Casimir bounds for Cr₈ as a cubane with a dangling site on each vertex

All 8 sites are Cr³⁺ (s = 3/2). H = Σ J Sᵢ·Sⱼ over 10 bonds (model values, cm⁻¹):
J = 16 on 1–2, 1–3, 1–4, 2–3, 2–4, 3–4
J = 6 on 1–5, 2–6, 3–7, 4–8
Bound E₀, the lowest of its 65,536 energies, by splitting H into solvable pieces.

Bounds are rounded outwards (lower ones down, upper ones up). Gaps, the slack and its shares come from the printed numbers.

If H is a sum of pieces, E₀ is at least the sum of their lowest eigenvalues. S(A) sums the spins on the sites A, so S(A)² = Σ s(s+1) + 2Σ Sᵢ·Sⱼ. Two such spins of sizes a and b, coupled to c (written a ⊗ b → c), have S(A)·S(B) = [c(c+1) − a(a+1) − b(b+1)]/2. Images are under the 24 symmetries generated by (3 4)(7 8), (1 2)(5 6) and (2 3)(6 7).

Minimizing each bond, E₀ ≥ −6×16×(3/2)×(3/2 + 1) − 4×6×(3/2)×(3/2 + 1) = −450. That would need S₁·S(2,3,4,5) = −4×3.75 = −15, below its minimum −10.5.

A star is a site with some of its neighbours. A linear program shares the couplings among stars:
  6 S₁·S(2,3,4,5) ≥ −6×(3/2)×(6 + 1) = −63; likewise S₂·S(1,3,4,6), S₃·S(1,2,4,7) and S₄·S(1,2,3,8)
  2 S₁·S(2,3,4) ≥ −2×(3/2)×(9/2 + 1) = −16.5; likewise S₂·S(1,3,4), S₃·S(1,2,4) and S₄·S(1,2,3)
Pairs in several pieces get their full J: 2×6 + 2×2 = 16 on 1–2 (and pairs equivalent by symmetry). So E₀ ≥ −4×63 − 4×16.5 = −318. No weights do better: ⟨Sᵢ·Sⱼ⟩ = −2.75 on 1–2, 1–3, 1–4, 2–3, 2–4, 3–4; −2.25 on 1–5, 2–6, 3–7, 4–8 obeys all such inequalities at this energy. But it makes S(1,2,3,4)² = 15 + 2×(−6×2.75) = −18, below its minimum 0.

Adding triangles and tetrahedra:
  8 S(1,2,3,4)² ≥ 0
  6 S₁·S₅ ≥ −6×(3/2)×(3/2 + 1) = −22.5; likewise S₂·S₆, S₃·S₇ and S₄·S₈
Subtract the squares' s(s+1) terms, 32×3.75 = 120. So E₀ ≥ −4×22.5 − 120 = −210. Bicliques such as S(1,2)·S(3,4) gain nothing.

S(A)², S(B)² and S(A)·S(B) commute, so mixed pieces are solvable too, bonded or not:
  5 S₁·S(2,3,4,5) + (15/16) S(2,3,4,5)² is least at 3/2 ⊗ 4 → 5/2: 5×(−15/2) + (15/16)×20 = −75/4 [4 images]
  −(15/8) S₅·S(2,3,4) + (9/16) S(2,3,4)² is least at 3/2 ⊗ 5/2 → 4: −(15/8)×(15/4) + (9/16)×(35/4) = −135/64 [4 images]
  S₁·S₅ ≥ −(3/2)×(3/2 + 1) = −15/4; likewise S₂·S₆, S₃·S₇ and S₄·S₈
Pairs in several pieces get their full J: 2×5 + 2×15/8 + 2×9/8 = 16 on 1–2; 5 + 1 = 6 on 1–5; 15/8 − 15/8 = 0 on 1–6 (and pairs equivalent by symmetry). Subtract the squares' s(s+1) terms, (87/4)×(15/4) = 1305/16. So E₀ ≥ −4×75/4 − 4×135/64 − 4×15/4 − 1305/16 = −180.

Any state's mean energy bounds E₀ from above. A collinear state with 3, 4, 5, 6 down frustrates 1–2, 3–4 and gives −4×36 − 4×13.5 + 2×36 = −126. In a coupled state Sᵢ acts as gᵢS(A) (projection theorem), with g = 1 at first. Joining A to B adds the energy K times the product S(A)·S(B), where K = Σ J gᵢgⱼ over the bonds between them:
  Align S(1,6) to 3: g = 1/2.
  Align S(2,5) to 3: g = 1/2.
  Align S(3,8) to 3: g = 1/2.
  Align S(4,7) to 3: g = 1/2.
  S(1,6) with S(2,5), 3 ⊗ 3 → 0: product (0 − 12 − 12)/2 = −12, K = 16×(1/2)×(1/2) + 2×6×(1/2)×(1/2) = 7, energy −84.
  S(3,8) with S(4,7), 3 ⊗ 3 → 0: product (0 − 12 − 12)/2 = −12, K = 16×(1/2)×(1/2) + 2×6×(1/2)×(1/2) = 7, energy −84.
So E₀ ≤ −2×84 = −168, with S = 0.

method | certified E₀ | relative gap to −174.75
10 bonds | ≥ −450.00 | 158%
+ 44 stars | ≥ −318.00 | 82%
+ 5 triangles and tetrahedra | ≥ −210.00 | 20%
+ 3 bicliques | ≥ −210.00 | 20%
12 pieces as above | ≥ −180.00 | 3.0%
SDP, ⟨O†O⟩ ≥ 0 for O linear in the spins (4 moments, <0.1 s) | ≥ −210.01 | 20%
SDP, O quadratic (36 moments, <0.1 s) | ≥ −178.06 | 1.9%
collinear | ≤ −126.00 | 28%
coupled | ≤ −168.00 | 3.9%
matrix-product state (24 multiplets kept, S = 0, 0.5 s) | ≤ −174.75 | 0

Uncertified ⟨Sᵢ·Sⱼ⟩, averaged over images, in the matrix-product state (coupled state in brackets): −1.06 (−1.00) on 1–2, −3.04 (−3.00) on 1–5. The last split's slack, −174.75 + 180 = 5.25, divides among its pieces by how far their means in that state (from unrounded correlations) exceed their minima:
piece | mean | minimum | share with images
S₁·S₅ | −3.036 | −3.75 | 54%
5 S₁·S(2,3,4,5) + 0.9375 S(2,3,4,5)² | −18.38 | −18.75 | 28%
−1.875 S₅·S(2,3,4) + 0.5625 S(2,3,4)² | −1.886 | −135/64 | 17%
Rounding makes the shares total 99%.